A quantum dot of 13 unit cubes in two layers

Layer 1:
A B ·
C D ·
E F G

Layer 2:
H I ·
J K ·
L M ·

Layers are stacked along z, with x to the right and y up the page. Bound the lowest eigenvalue λ of the continuum −∇² in the union of A to M, with ψ = 0 on its surface. How is the kinetic energy shared between the directions?

Bounds, including the ranges in percent, are rounded outwards (lower ones down, upper ones up). Gaps and those ranges come from the printed bounds.

Enlarging the dot lowers λ, so the enclosing 3×3×2 box gives λ ≥ π²(1/9 + 1/9 + 1/4) ≥ 4.660. The ball of the same volume 13, with a radius just under 1.4587, lies lower too (Faber–Krahn), so λ ≥ π²/1.4587² ≥ 4.638. Along a wall-to-wall chord of length ℓ, the kinetic energy is at least π²/ℓ² per unit probability. Summed over the axis-parallel chords through a point, 1/ℓ² is 1/9 + 1/9 + 1/4 = 17/36 in E and F; 1/9 + 1/4 + 1/4 = 11/18 in A, B, C, D, H, I, J, K, L and M; 1/9 + 1 + 1 = 19/9 in G. So λ ≥ 17π²/36 ≥ 4.660.

A plane section, which costs at least its own lowest level (certified separately), can replace two of the chords. Each cube then pays for its section and for the chord normal to it.

normal | sections and their lower bounds | a cheapest cube | λ ≥
x | ACEHJL, BDFIKM 3.56; G 19.73 | E: 3.56 + π²/9 | 4.65
y | EFGLM 4.69; ABHI, CDJK 4.93 | E: 4.69 + π²/9 | 5.78
z | ABCDEFG 3.47; HIJKLM 3.56 | A: 3.47 + π²/4 | 5.93

The inscribed 2×3×2 box ABCDEFHIJKLM gives λ ≤ 11π²/18 ≤ 6.032. A better trial state mixes the normalized ground states of two boxes, each extended by zero: u₁ on ABCDEFHIJKLM (2×3×2, level 6.032) and u₂ on EFG (3×1×1, level 20.84). Where they overlap, (∫uᵢuⱼ, ∫∇uᵢ·∇uⱼ) is (0.174, 0.812) for u₁u₂. These are rounded to the safe side, and ψ = 50u₁ + u₂ has ∫ψ² ≥ 2518.4 and ∫|∇ψ|² ≤ 15182.04, so λ ≤ 6.029.

Hersch's method gives each shared face its own number p, and adds p∫ψ² over that face to the energy on one side and −p∫ψ² on the other, which changes nothing in total. Each cube then separates into intervals with these Robin coefficients at their ends (∞ at walls), and λ is at least the lowest cube's level. The table gives each interval's two coefficients and its ground state, with rounded constants and coordinates measured within the cube, and adds up the exact levels, each rounded down.

cube | x ends: ground state | y | z | level ≥
A | (∞, 0.01): sin(1.58x) | (−0.63, ∞): sin(1.02(1−y)) | (∞, 0): sin(πz/2) | 2.487 + 1.031 + 2.467 = 5.985
B | (−0.01, ∞): sin(1.56(1−x)) | (−0.61, ∞): sin(1.04(1−y)) | (∞, −0.01): sin(1.56z) | 2.447 + 1.082 + 2.447 = 5.976
C | (∞, −0.04): sin(1.54x) | (0.61, 0.63): cos(1.06y − 0.52) | (∞, 0): sin(πz/2) | 2.386 + 1.121 + 2.467 = 5.974
D | (0.04, ∞): sin(1.60(1−x)) | (0.4, 0.61): cos(0.960y − 0.39) | (∞, 0.02): sin(1.58z) | 2.546 + 0.922 + 2.507 = 5.975
E | (∞, 0): sin(πx/2) | (∞, −0.61): sin(1.04y) | (∞, −0.02): sin(1.56z) | 2.467 + 1.082 + 2.427 = 5.976
F | (0, 3.71): cos(1.25x) | (∞, −0.4): sin(1.26y) | (∞, 0.19): sin(1.68z) | 1.554 + 1.598 + 2.833 = 5.985
G | (−3.71, ∞): sinh(3.71(1−x)) | (∞, ∞): sin(πy) | (∞, ∞): sin(πz) | −13.731 + 9.869 + 9.869 = 6.007
H | (∞, 0.01): sin(1.58x) | (−0.63, ∞): sin(1.02(1−y)) | (0, ∞): cos(πz/2) | 2.487 + 1.031 + 2.467 = 5.985
I | (−0.01, ∞): sin(1.56(1−x)) | (−0.62, ∞): sin(1.03(1−y)) | (0.01, ∞): sin(1.58(1−z)) | 2.447 + 1.057 + 2.487 = 5.991
J | (∞, −0.02): sin(1.56x) | (0.57, 0.63): cos(1.04y − 0.50) | (0, ∞): cos(πz/2) | 2.427 + 1.088 + 2.467 = 5.982
K | (0.02, ∞): sin(1.58(1−x)) | (0.53, 0.62): cos(1.02y − 0.48) | (−0.02, ∞): sin(1.56(1−z)) | 2.507 + 1.046 + 2.427 = 5.980
L | (∞, −0.08): sin(1.52x) | (∞, −0.57): sin(1.09y) | (0.02, ∞): sin(1.58(1−z)) | 2.304 + 1.184 + 2.507 = 5.995
M | (0.08, ∞): sin(1.62(1−x)) | (∞, −0.53): sin(1.13y) | (−0.19, ∞): sin(1.44(1−z)) | 2.624 + 1.284 + 2.072 = 5.980

Hence λ ≥ 5.974, set by C, which beats the planes' 5.93. Subdividing tightens this. Each row below uses the optimal p on its grid for the lower bound, and Rayleigh–Ritz with piecewise triquadratic functions for the upper one. Graded parts grow as 1:3:5 from both ends.

parts per side | numbers p | functions | lower | upper | gap/upper | time
1 | 21 | 47 | 5.981 | 6.054 | 1.2% | 8 ms
2 equal | 240 | 575 | 5.991 | 6.013 | 0.37% | 40 ms
4 equal | 2208 | 5567 | 5.9996 | 6.0087 | 0.15% | 0.6 s
4 graded | 2208 | 5567 | 6.0022 | 6.0085 | 0.10% | 0.7 s
6 graded | 7776 | 19967 | 6.0046 | 6.0076 | 0.050% | 6.0 s

Let T be the ground state's kinetic energy along one axis. Multiplying that term by t is the same as dividing lengths along the axis by √t, and the new level is at most 6.0076 + (t − 1)T.

axis | t | lower | upper | hence
x | 0.64 | 5.1284 | 5.1320 | T ≤ 2.45
x | 1.44 | 7.065 | 7.076 | T ≥ 2.40
y | 0.64 | 5.6031 | 5.6100 | T ≤ 1.13
y | 1.44 | 6.4880 | 6.4938 | T ≥ 1.09
z | 0.64 | 5.1109 | 5.1174 | T ≤ 2.50
z | 1.44 | 7.0905 | 7.0965 | T ≥ 2.46

With 6.0046 ≤ λ ≤ 6.0076, T is 39% to 41% of λ along x (the best trial state has 40.4%), 18% to 19% of λ along y (the best trial state has 18.4%) and 40% to 42% of λ along z (the best trial state has 41.2%).